A triangle in the magnetic field B = 5

The vertices are (0, 0), (5, 0) and (0, 2). Bound the lowest eigenvalue λ₁ of the continuum (−i∇ − A)², with curl A = B and hard walls.

Bounds, including that on |A|, are rounded outwards (lower ones down, upper ones up). Percentages come from the printed bounds.

The flux is 5×5/2π = 3.98 quanta. Take A = B(−0.2x − 0.8y + 0.8, 0.2x + 0.2y − 0.2).

corner | A/B | squared
(0, 0) | (0.8, −0.2) | 0.68
(5, 0) | (−0.2, 0.8) | 0.68
(0, 2) | (−0.8, 0.2) | 0.68

So |A| ≤ 0.825B, and by the triangle inequality no √λₙ moves faster than 0.825 per unit of B. If the bound so carried for level n exceeds Ritz value n − 1, Lehmann–Goerisch restores tight lower bounds below n. Each step thus spends at least one level. At B = 0, where Lehmann–Goerisch starts the chain from Liu's bound on a higher level, 6.0360 ≤ λ₁ ≤ 6.0361. Each row carries one bound to the next field, checks it against the Ritz value below it, and encloses λ₁ there.

at the old B | new B | carried bound | Ritz | λ₁
λ₃₂ ≥ 103.4 | 0.05 | (√103.4 − 0.04125)² ≥ 102.5 | λ₃₁ ≤ 101.1 | 6.036 to 6.037
λ₃₀ ≥ 95.04 | 0.1 | (√95.04 − 0.04125)² ≥ 94.23 | λ₂₉ ≤ 92.93 | 6.036 to 6.037
λ₂₆ ≥ 84.98 | 0.15 | (√84.98 − 0.04125)² ≥ 84.22 | λ₂₅ ≤ 83.13 | 6.037 to 6.038
λ₂₄ ≥ 80.16 | 0.2 | (√80.16 − 0.04125)² ≥ 79.42 | λ₂₃ ≤ 76.13 | 6.038 to 6.039
λ₂₂ ≥ 74.52 | 0.35 | (√74.52 − 0.12375)² ≥ 72.39 | λ₂₁ ≤ 70.98 | 6.042 to 6.043
λ₂₀ ≥ 68.86 | 0.65 | (√68.86 − 0.2475)² ≥ 64.81 | λ₁₉ ≤ 63.93 | 6.058 to 6.059
λ₁₉ ≥ 63.34 | 0.7 | (√63.34 − 0.04125)² ≥ 62.68 | λ₁₈ ≤ 61.08 | 6.061 to 6.062
λ₁₇ ≥ 59.40 | 0.75 | (√59.40 − 0.04125)² ≥ 58.76 | λ₁₆ ≤ 57.54 | 6.065 to 6.066
λ₁₆ ≥ 56.88 | 1 | (√56.88 − 0.20625)² ≥ 53.81 | λ₁₅ ≤ 53.39 | 6.088 to 6.089
λ₁₅ ≥ 53.01 | 1.2 | (√53.01 − 0.165)² ≥ 50.63 | λ₁₄ ≤ 49.95 | 6.111 to 6.112
λ₁₄ ≥ 49.83 | 1.3 | (√49.83 − 0.0825)² ≥ 48.67 | λ₁₃ ≤ 47.82 | 6.124 to 6.125
λ₁₃ ≥ 47.64 | 1.6 | (√47.64 − 0.2475)² ≥ 44.28 | λ₁₂ ≤ 43.78 | 6.169 to 6.170
λ₁₂ ≥ 43.66 | 1.85 | (√43.66 − 0.20625)² ≥ 40.97 | λ₁₁ ≤ 40.65 | 6.214 to 6.215
λ₁₁ ≥ 40.55 | 2.1 | (√40.55 − 0.20625)² ≥ 37.96 | λ₁₀ ≤ 37.71 | 6.265 to 6.266
λ₁₀ ≥ 37.49 | 2.35 | (√37.49 − 0.20625)² ≥ 35.00 | λ₉ ≤ 34.71 | 6.322 to 6.323
λ₉ ≥ 34.62 | 2.55 | (√34.62 − 0.165)² ≥ 32.70 | λ₈ ≤ 32.17 | 6.373 to 6.374
λ₈ ≥ 32.13 | 2.95 | (√32.13 − 0.33)² ≥ 28.49 | λ₇ ≤ 28.10 | 6.485 to 6.486
λ₇ ≥ 28.07 | 3.3 | (√28.07 − 0.28875)² ≥ 25.09 | λ₆ ≤ 24.76 | 6.597 to 6.598
λ₆ ≥ 24.73 | 3.65 | (√24.73 − 0.28875)² ≥ 21.94 | λ₅ ≤ 21.49 | 6.720 to 6.721
λ₅ ≥ 21.47 | 4 | (√21.47 − 0.28875)² ≥ 18.87 | λ₄ ≤ 18.50 | 6.854 to 6.855
λ₄ ≥ 18.49 | 4.6 | (√18.49 − 0.495)² ≥ 14.47 | λ₃ ≤ 14.23 | 7.111 to 7.112
λ₃ ≥ 14.21 | 5 | (√14.21 − 0.33)² ≥ 11.83 | λ₂ ≤ 10.45 | 7.30081 to 7.30084

After 22 steps with 726 quintic functions (6.4 s), 7.30081 ≤ λ₁ ≤ 7.30084, a width of 0.0024% of the magnetic shift, which is about 7.30084 − 6.0360 = 1.26484. Also 10.44 ≤ λ₂ ≤ 10.45. The Landau bound λ₁ ≥ B reaches 68% of λ₁, and the diamagnetic bound, which is the field-free 6.0360, reaches 83%. Uncertified, the field-free state has the position covariance C ≈ [0.210, −0.0314; −0.0314, 0.0831], so its shift B² det C/tr C ≈ 1.40 in the best linear gauge is 1.11 times the true one.